Pairing of 25 active electrons in shells of a cubic grain: quasi-spin bounds

Above seven frozen levels, the model keeps four levels at ε = 0, 1, 3, 4 (in model units), with room for 3, 3, 6, 3 time-reversed pairs. Of the 25 electrons, one in level 3 stays unpaired (seniority 1), and its fixed energy 3 is left out. With p_j pairs in level j, and S₊ = Σ S_j₊ creating a pair in any state,
H = 2 p₂ + 6 p₃ + 8 p₄ − G S₊S₋, G = 0.15.
Bound the lowest energy E in this sector.

Bounds are rounded outwards (lower ones down, upper ones up), and the terms that go into them to the safe side. Gaps come from the printed numbers, unless stated otherwise.

Blocking leaves Ω = 3, 3, 5, 3 places for 12 pairs. The levels are quasi-spins 3/2, 3/2, 5/2, 3/2, with S_j₊S_j₋ = p_j(Ω_j − p_j + 1). The Fermi sea p = (3, 3, 5, 1) gives E ≤ 44 − 0.15·(3·1 + 3·1 + 5·1 + 1·3) = 41.9. The total quasi-spin is ≤ 7, so its Casimir gives S₊S₋ ≤ 12·3 = 36 and E ≥ 44 − 0.15·36 = 38.6. The state φ that attains 36 fills each level to 6/7, and has energy (6/7)·60 − 5.4 ≤ 46.029.

Two-level pieces. Write H as a sum of three pieces, each with one step of the spectrum and a share of G, so that E is at least the sum of their minima. With q pairs above level k, a piece is tridiagonal in q, for two quasi-spins that Perron–Frobenius makes maximal.
k | piece | quasi-spins | q | lowest ≥
1 | 2 q − 0.0015 S₊S₋ | 3/2, 11/2 | 9 to 11 | 17.9549
2 | 4 q − 0.0345 S₊S₋ | 3, 4 | 6 to 8 | 23.1470
3 | 2 q − 0.114 S₊S₋ | 11/2, 3/2 | 1 to 3 | −0.1188
Piece 1 has diagonal (17.955, 19.964, 21.979) and off-diagonal −0.0015·(√60, √44). Shifted by −17.9549, its pivots are 0.000100, 0.659, 4.0 > 0.
Piece 2 has diagonal (23.172, 27.172, 31.31) and off-diagonal −0.0345·(√84, √80). Shifted by −23.1470, its pivots are 0.0250, 0.0258, 4.5 > 0.
Piece 3 has diagonal (0.404, 1.264, 2.58) and off-diagonal −0.114·(√44, √60). Shifted by 0.1188, its pivots are 0.523, 0.289, 0.00093 > 0.
Summing all three, E ≥ 40.983.

Hole pairs as bosons. The full levels have Σ 2ε_jΩ_j = 60, and S₊S₋ = S₋S₊ + 10. Since Ω_j − p_j ≥ S_j₋S_j₊/Ω_j, Cauchy–Schwarz shows that each of the 2 missing pairs takes away at most z, for any z > 8 with G Σ Ω_j/(z − 2ε_j) ≤ 1. At z = 8.7401 that sum is 0.15·(3/8.7401 + 3/6.7401 + 5/2.7401 + 3/0.7401) < 1, so E ≥ 60 − 1.5 − 2·8.7401 ≥ 41.019.

Barta. No off-diagonal element of H is positive, so E is at least the least local energy Hψ/ψ of any ψ > 0. With the amplitude Π x_j^p_j on each placement of the 12 pairs, Hψ/ψ = Σ 2ε_j p_j − G[12 + (Σ p_j/x_j)(Σ (Ω_j − p_j) x_j)]. For x = 1, 0.771, 0.314, 0.0847, the five lowest of the 10 fillings p and the highest are
(3, 3, 3, 3): 48 − 0.15·(12 + 51.8644·0.628) ≥ 41.314
(3, 3, 5, 1): 44 − 0.15·(12 + 34.621·0.1694) ≥ 41.320
(1, 3, 5, 3): 60 − 0.15·(12 + 56.2338·2) ≥ 41.329
(3, 1, 5, 3): 56 − 0.15·(12 + 55.6398·1.542) ≥ 41.330
(2, 2, 5, 3): 58 − 0.15·(12 + 55.9368·1.771) ≥ 41.340
(2, 3, 5, 2): 52 − 0.15·(12 + 45.4274·1.0847) ≥ 42.808
So E ≥ 41.314.

Cauchy–Schwarz. Here the hole ordering S₊S₋ = S₋S₊ + 10 does better. With weights w = 0.0544, 0.0717, 0.3296, 0.5443 of sum 1, S₋S₊ ≤ Σ S_j₋S_j₊/w_j, so H ≥ Σ f_j(p_j) − 1.5 with convex f_j:
f₁ = −(0.15/0.0544)(p + 1)(3 − p), increments −2.757, 2.757, 8.272
f₂ = 2 p − (0.15/0.0717)(p + 1)(3 − p), increments −0.092, 4.092, 8.276
f₃ = 6 p − (0.15/0.3296)(p + 1)(5 − p), increments 4.635, 5.545, 6.455, 7.365, 8.275
f₄ = 8 p − (0.15/0.5443)(p + 1)(3 − p), increments 7.724, 8.276, 8.827
The 12 smallest increments end at 8.276 (next: 8.276) and give p = (3, 2, 5, 2), so E ≥ 0 − 2.2762 + 30 + 15.1732 − 1.5 ≥ 41.3970.

The projected BCS state (S₁₊ + 0.76 S₂₊ + 0.29 S₃₊ + 0.066 S₄₊)¹²|blocked⟩/12! has a squared norm of about 1.38×10⁻⁸, the t¹² coefficient of (1 + t)³ (1 + 0.5776 t)³ (1 + 0.0841 t)⁵ (1 + 0.004356 t)³. It has ⟨p⟩ ≈ 2.99, 2.98, 4.79, 1.24 and, from unrounded values, Σ 2ε_j⟨p_j⟩ ≤ 44.62998 and ⟨S₊S₋⟩ ≥ 21.3439, so E ≤ 44.62998 − 0.15·21.3439 ≤ 41.4284. Barta's least and greatest local energies Hψ/ψ for a converged ψ > 0 (10 components, 10 ms) give 41.4262 ≤ E ≤ 41.4263, with ⟨p⟩ ≈ 2.99, 2.98, 4.78, 1.25. That upper bound is a gain of 0.4737 on the sea, of which this projected state misses 0.44%.

The column G = 0.15 gives the gap from each lower bound above to 41.4263, as a share of that gain. The other two use their own gains, and retuned, unrounded bounds.
method | G = 0.0375 | G = 0.15 | G = 0.6 | time
Casimir | 3776% | 597% | 75% | <1 ms
two-level pieces | 78% | 94% | 8.7% | 40 ms
bosons | 63% | 86% | 17% | 60 ms
Barta | 45% | 24% | 1.5% | 20 ms
Cauchy–Schwarz | 0.12% | 6.2% | 17% | 50 ms